²¹F in Elliott's model with spin–orbit coupling and pairing: Casimir bounds

²¹F is modelled as one proton and four neutrons in the sd shell, a finite basis of six oscillator orbitals, outside ¹⁶O. In MeV,
H = −0.02 Q·Q − 2 Σl·s − 0.2 P,
where Q = Σ √(16π/5) r²Y₂ is Elliott's quadrupole operator within the shell (oscillator length 1), Σl·s is the spin–orbit coupling, and P is isovector pairing, which has the eigenvalue 6 on one fully coherent L = S = 0 pair. Bound the ground-state energy E.

Bounds are rounded outwards (lower ones down, upper ones up). Gaps come from the printed numbers.

E is at least the sum of the terms' separate minima, which group theory bounds. Q·Q = 4C − 3L(L + 1) ≤ 4C, with the SU(3) Casimir C = λ² + μ² + λμ + 3λ + 3μ. The orbital symmetry is a Young diagram of 5 boxes, with at most four columns (for the four spin–isospin states), the first two holding at least 4. Its greatest C comes from giving its rows to orbitals (n_z, n_x, n_y) in an extreme order, with λ = Σ(n_z − n_x) and μ = Σ(n_x − n_y). For [3 2],
3·(2,0,0) + 2·(1,1,0) = (8, 2, 0), so (λ, μ) = (6, 2) and C = 76.
The five diagrams are:
diagram | quanta | (λ, μ) | C | −0.08 C
[3 2] | (8, 2, 0) | (6, 2) | 76 | −6.08
[3 1 1] | 3·(2,0,0) + (1,1,0) + (1,0,1) = (8, 1, 1) | (7, 0) | 70 | −5.6
[2 2 1] | 2·(2,0,0) + 2·(1,1,0) + (1,0,1) = (7, 2, 1) | (5, 1) | 49 | −3.92
[2 1 1 1] | 2·(2,0,0) + (1,1,0) + (1,0,1) + (0,2,0) = (6, 3, 1) | (3, 2) | 34 | −2.72
[1 1 1 1 1] | (2,0,0) + (1,1,0) + (1,0,1) + (0,2,0) + (0,1,1) = (4, 4, 2) | (0, 2) | 10 | −0.8

Next, l·s is 1 in d5/2, 0 in s1/2 and −3/2 in d3/2. Filling in that order with protons and with neutrons, Σl·s ≤ [1·1] + [4·1] = 5. The SO(5) quasi-spin Casimir gives P = (5 − v)(25 − v)/8 + [t(t + 1) − T(T + 1)]/2, when v nucleons of isospin t are unpaired. For T ≥ 3/2, its greatest values are 21/2 at (v, t, T) = (1, 1/2, 3/2), 8 at (1, 1/2, 5/2), 11/2 at (3, 3/2, 3/2), 4 at (3, 1/2, 3/2) and 3 at (3, 3/2, 5/2). Together, E ≥ −6.08 − 2·5 − 0.2·(21/2) = −18.18 MeV.

The density-matrix conditions DQG (⟨O†O⟩ ≥ 0 for O quadratic in the nucleon operators) and T1, T2 (⟨O†O + OO†⟩ ≥ 0 for cubic O), averaged over isospin with ⟨T²⟩ ≥ 15/4, treat the terms together. The caps Q·Q ≤ 304, Σl·s ≤ 5 and P ≤ 21/2 can be added to them. Gaps to the best upper bound are shares of the quadrupole energy's cap, 6.08 MeV, and the relaxations' means are uncertified.
method | bound | gap | ⟨Q·Q⟩ | ⟨Σl·s⟩ | ⟨P⟩ | time
separate minima | ≥ −18.18 | 69% | – | – | – | –
DQG | ≥ −15.77 | 29% | 266.25 | 4.27 | 9.45 | 80 ms
DQG, caps | ≥ −15.77 | 29% | 266.25 | 4.27 | 9.45 | 70 ms
DQG, T1, T2 | ≥ −15.25 | 21% | 238.68 | 4.42 | 8.17 | 0.9 s
DQG, T1, T2, caps | ≥ −15.25 | 21% | 238.68 | 4.42 | 8.17 | 0.7 s
Hartree–Fock | ≤ −13.02 | – | 149.52 | 4.77 | 2.50 | 0.1 s
diagonalization | ≤ −13.98 | – | 178.34 | 4.64 | 5.72 | 30 ms

With T1 and T2, the caps add nothing to these digits. In the best trial state, the terms fall short of their caps by 0.02·(304 − 178.34) ≈ 2.51 MeV (Q·Q), 2·(5 − 4.64) ≈ 0.72 MeV (Σl·s) and 0.2·(10.5 − 5.72) ≈ 0.96 MeV (P). In all, −15.25 ≤ E ≤ −13.98 MeV, with the lower bound from the row for DQG, T1 and T2, whose own certificate isn't printed. Since no other term can pass its cap, the ground state has ⟨Q·Q⟩ ≥ (13.98 − 2·5 − 0.2·(21/2))/0.02 ≥ 94.